A moment bootstrap for the spinless t–V model on a chain with four-rings, pentagons and six sites per cell at n = 1/2

Spinless fermions move on an infinite one-dimensional lattice with sites A, B, C, D, E and F in each cell. Each cell's bonds, with the far end's cell offset in brackets, are of four types:
  α: A–B, D–F
  β: A–C, A–E, C–D(1), E–D(1)
  γ: A–F, B–D
  δ: F–B(1)
Coordination numbers are 4 for A and D, 3 for B and F, and 2 for C and E.

  H = Σ_bonds [−t T_ij + V q_i q_j],

with T_ij = c†_i c_j + h.c. and q_i = n_i − ½. Here t = 1 and V = 0.5. There are n = 1/2 fermions per site, or 3 per cell, and e is the ground-state energy per site. Which families of operators raise the lower bound on e most?

Bounds on e are rounded outwards (lower ones down, upper ones up), and a tiny safety margin can shift even round values. Gaps and percentages come from the rounded bounds.

For any operators O_a, the matrix ⟨O_a† O_b⟩ is positive semidefinite. The expectation values (moments) of a ground state averaged over the symmetries of H obey this. So the least energy of all symmetric moments that do, and that have the given density, is a lower bound, which a sum of squares certifies. Sites are named by position, so B1 is site B of cell 1. The equations of motion
  [c(A0), H] = −[c(B0) + c(C0) + c(E0) + c(F0)] + 0.5 [q(B0) + q(C0) + q(E0) + q(F0)] c(A0),
  [c(B1), H] = −[c(F0) + c(A1) + c(D1)] + 0.5 [q(F0) + q(A1) + q(D1)] c(B1),
  [c(C0), H] = −[c(A0) + c(D1)] + 0.5 [q(A0) + q(D1)] c(C0)
suggest which O to try.

Positive density matrices on single bonds, kept throughout, give e ≥ −1.6876. At that optimum the amplitudes g = ⟨c†_i c_j⟩ around site A have Σg² = 4 × 0.500² ≈ 1.000, above Pauli's limit ⟨n⟩(1 − ⟨n⟩) = 0.500 × 0.500 ≈ 0.250. Operators are taken from windows: those of radius 0 to 4, counted in bonds, around the site A0 hold 1, 5, 9, 15 and 21 sites. Taking as O every c_i and c†_i in the largest window gives −0.8784. With windows of radius 0, 1, 2, 3 and 4 this bound is −1.6876, −1.0209, −0.8981, −0.8839 and −0.8784.

Upper bounds come from trial states. Uncorrelated sites, filled at random, have energy 0. A Hartree–Fock state in a quadrupled cell (densities that differ by up to 0.54 on equivalent sites) gives e ≤ −0.7282. Matrix-product states of bond dimension 16 and 40 give e ≤ −0.7292 and −0.7304. A gap is the distance from a lower bound to −0.7304, relative to the energy 0.7304 gained over the uncorrelated sites.

Each round now tries every remaining family and keeps the best. One-site operators fill the window of radius 4, and the others that of radius 3, which has 20 bonds. Here a pair i, j is a bond; a triple i, j, k is any three connected sites; l is two bonds from i. Adjoints are included. The 6-site ρ is the density matrix of the sites A0 B0 C0 F0 B1 D1. A ground state also has ⟨[H, O]⟩ = 0, which is tried for number-conserving O of low degree whose equation needs no new moments. Each entry is the rise of the rounded lower bound, in percent of the distance 0.1480 from −0.8784 to the upper bound, and 0 stands for anything under 0.05.
family | new moments at first | round 1 | round 2
{n_i, c†_i c_j} | 237 | 50.3 | 2.7
c_i c_j | 58 | 5.7 | 0
q_i c_j | 367 | 82.6 | kept
q_i q_j | 57 | 0 | 0
c_i c_j c_k | 286 | 0 | 0.6
q_i c_l | 689 | 18.1 | 7.9
6-site ρ | 414 | 47.9 | 2.0
⟨[H, O]⟩ = 0 | 0 | no equations | 0.1
Once q_i c_j is in, the gain from c_i c_j c_k grows from 0% to 0.6%. Most of what {n_i, c†_i c_j} offered in round 1 is also supplied by q_i c_j. Most of what 6-site ρ offered in round 1 is also supplied by q_i c_j.

In the ladder each row adds to those above it. The last columns are some uncertified means at one optimum. Sums and limits use their unrounded values.
added | moments | largest matrix | seconds for this solve alone | lower bound | gap | T_ij on α | T_ij on β | q_i q_j on β | T_ij on γ | T_ij on δ | Σg² | Pauli's limit
bonds only | 11 | 2 | <0.1 | −1.6876 | 131% | 1.000 | 1.000 | −0.250 | 1.000 | 1.000 | 1.000 | 0.250
c_i | 55 | 21 | <0.1 | −0.8784 | 20% | 0.477 | 0.460 | −0.250 | 0.356 | 0.638 | 0.194 | 0.250
q_i c_j | 422 | 61 | 0.3 | −0.7561 | 3.5% | 0.433 | 0.459 | −0.116 | 0.347 | 0.661 | 0.182 | 0.250
q_i c_l | 1523 | 123 | 3 | −0.7444 | 1.9% | 0.458 | 0.458 | −0.089 | 0.344 | 0.663 | 0.187 | 0.250
all the others at once | 2333 | 123 | 8 | −0.7442 | 1.9% | 0.455 | 0.459 | −0.088 | 0.346 | 0.660 | 0.187 | 0.250

From the bound −0.7444 after round 2, leaving out q_i c_j costs 0.1072; c_i costs 0.0781; q_i c_l costs 0.0117.

The gap 0.0138 of the best bound splits among the terms of H by the difference of their uncertified means:
term | coefficient per site | mean in the bound | in the best trial state | part of the gap
T_ij on α bonds | −1/3 | 0.4546 | 0.4181 | 0.0122
q_i q_j on α bonds | 1/6 | −0.0766 | −0.0569 | 0.0033
T_ij on β bonds | −2/3 | 0.4592 | 0.4586 | 0.0004
q_i q_j on β bonds | 1/3 | −0.0884 | −0.0754 | 0.0043
T_ij on γ bonds | −1/3 | 0.3463 | 0.3709 | −0.0082
q_i q_j on γ bonds | 1/6 | −0.0490 | −0.0474 | 0.0003
T_ij on δ bonds | −1/6 | 0.6604 | 0.6575 | 0.0005
q_i q_j on δ bonds | 1/12 | −0.1271 | −0.1164 | 0.0009
These approximate parts add up to 0.0137.

Result: −0.7442 ≤ e ≤ −0.7304, a gap of 1.9%.